7 + 12 unequal charges on the sphere S² with the long-range repulsion −r

19 classical particles lie on the unit sphere in ℝ³: 7 of kind A with charge q = 1 and 12 of kind B with charge q = 2. A pair at chord distance r has the energy qq′ times −r. Enclose the lowest total energy E₀.

Bounds are rounded outwards (lower ones down, upper ones up). Unless stated otherwise, gaps come from the printed bounds, and shares of the gap are rounded so that they add up.

With t = x·y = 1 − r²/2, two unit charges have f(t) = −(2 − 2t)^(1/2). The zonal polynomials of S² are P₁ = t, P₂ = (3t² − 1)/2, P₃ = (5t³ − 3t)/2, P₄ = (35t⁴ − 30t² + 3)/8, … By the addition theorem, Σ_ij z_i z_j P_k(t_ij) ≥ 0 for any weights z.

First take z = q. Then any h = Σ c_k P_k ≤ f with c₁, c₂, … ≥ 0 gives E₀ ≥ [961c₀ − 55h(1)]/2, as Σq = 31 and Σq² = 55. That is the Delsarte–Yudin problem for M = 961/55 ≈ 17.473 equal particles. If their low multipoles vanished, a particle's partners would have Σ t^j = M⟨t^j⟩ − 1, with the uniform average ⟨t^j⟩, that is −1, 4.8242, −1, 2.4945, −1, 1.4961, … The best h of degree m touches f at the nodes t of their Gauss or Radau rule, with weights w, and proves 27.5 Σ w f. The table uses the unrounded t and w.
m | t (w) | f(t) | lower bound
1 | −0.061 (16.47) | −1.457 | −659.8
2 | −1 (4.07), 0.247 (12.41) | −2.000, −1.227 | −642.30
3 | −0.612 (8.03), 0.464 (8.44) | −1.796, −1.036 | −636.97
4 | −1 (1.74), −0.362 (8.1), 0.553 (6.64) | −2.000, −1.650, −0.9459 | −635.745
5 | −0.811 (4.08), −0.145 (6.9), 0.602 (5.5) | −1.903, −1.513, −0.8919 | −635.359
6 | −1 (0.65), −0.718 (4.18), −0.090 (6.36), 0.610 (5.28) | −2.000, −1.854, −1.477, −0.8827 | −635.321

A single h touches f at the same t for all pairs, whatever their charges. Instead give pairs of the kinds a and b their own h_ab = c_ab + Σ G_k[a, b] P_k ≤ f. If the matrices G_k are positive semidefinite, each multipole term T_k = ½ Σ_ij q_i q_j G_k[a_i, a_j] P_k(t_ij) is nonnegative, and E is a constant plus Σ_pairs qq′(f − h_ab) + Σ T_k. A certificate of degree 4, checked in interval arithmetic, is
h_AA = −1.34192 + 0.7834 P₁ + 0.1648 P₂ + 0.06 P₃ + 0.0205 P₄
h_AB = −1.34253 + 0.7782 P₁ + 0.1584 P₂ + 0.0528 P₃ + 0.0151 P₄
h_BB = −1.3438 + 0.7731 P₁ + 0.1523 P₂ + 0.0468 P₃ + 0.0113 P₄
The G_k pass an exact positivity test, with determinants 5.1×10⁻⁵, 8.5×10⁻⁶, 2.0×10⁻⁵, 3.6×10⁻⁶. The constant is qq′c_ab for each pair, less ½q² Σ_k G_k[a, a] for each particle:
E₀ ≥ 21 × (−1.34192) + 168 × (−1.34253) + 264 × (−1.3438) − 3.5 × 1.0287 − 24 × 0.9835 = −635.69301.

Semidefinite programs give the best certificates. The middle columns are the dual optimum's nearest shell with at least 0.05 partners, as t (partners), and are uncertified.
degree | A around A | A around B | B around B | lower bound | seconds
1 | −0.006 (6) | −0.041 (7) | −0.078 (11) | −659.8 | 0.08
2 | 0.325 (5.22) | 0.275 (5.05) | 0.222 (8.42) | −642.26 | 0.1
4 | 0.671 (3.99) | 0.591 (2.21) | 0.511 (4.9) | −635.682 | 0.2
5 | 0.746 (3.5) | 0.646 (1.59) | 0.549 (4.38) | −635.276 | 0.2
7 | 0.786 (2.49) | 0.667 (1.57) | 0.549 (4.28) | −635.2085 | 0.3
12 | 0.785 (3.37) | 0.669 (1.06) | 0.56 (4.43) | −635.1914 | 0.6
20 | 0.785 (3.34) | 0.67 (1.06) | 0.56 (4.43) | −635.1910 | 1.1

The best of 800 numerical descents (point group C1) has its nearest pairs in these ranges (up to four in a row).
pairs | t (partners) | energy of all such pairs
A around A | 0.81 to 0.8 (1.14), 0.74 to 0.71 (0.57), 0.35 to 0.28 (1.14), 0.21 (0.29) | −27.1840
A around B | 0.72 to 0.6 (1.75), 0.34 to −0.38 (3.33), −0.48 to −0.51 (0.17), −0.59 to −0.97 (1.75) | −234.3256
B around B | 0.61 to 0.41 (4), 0.02 to −0.03 (1), −0.09 to −0.55 (3.83), −0.63 (0.17) | −373.6535
So −635.1910 ≤ E₀ ≤ −635.1631. Relative to the correlation energy (the 31.16 saved over random positions), the gap is 0.51% with a single h of degree 6, and with matrices 79% at degree 1, 23% at 2, 1.7% at 4, 0.36% at 5, 0.15% at 7, 0.091% at 12 and 0.090% at 20.

From unrounded values, the last gap comes from f − h on BB pairs (24%), f − h on AB pairs (15%), T₆ (13%), f − h on AA pairs (10%) and other terms, each no larger (38% in all). In the degree-20 certificate, the top eigenvectors of G₁, G₂, …, times the charges, weight a B 1.98, 1.9, 1.72, 1.45, 1.06 times as much as an A, against the charge ratio 2.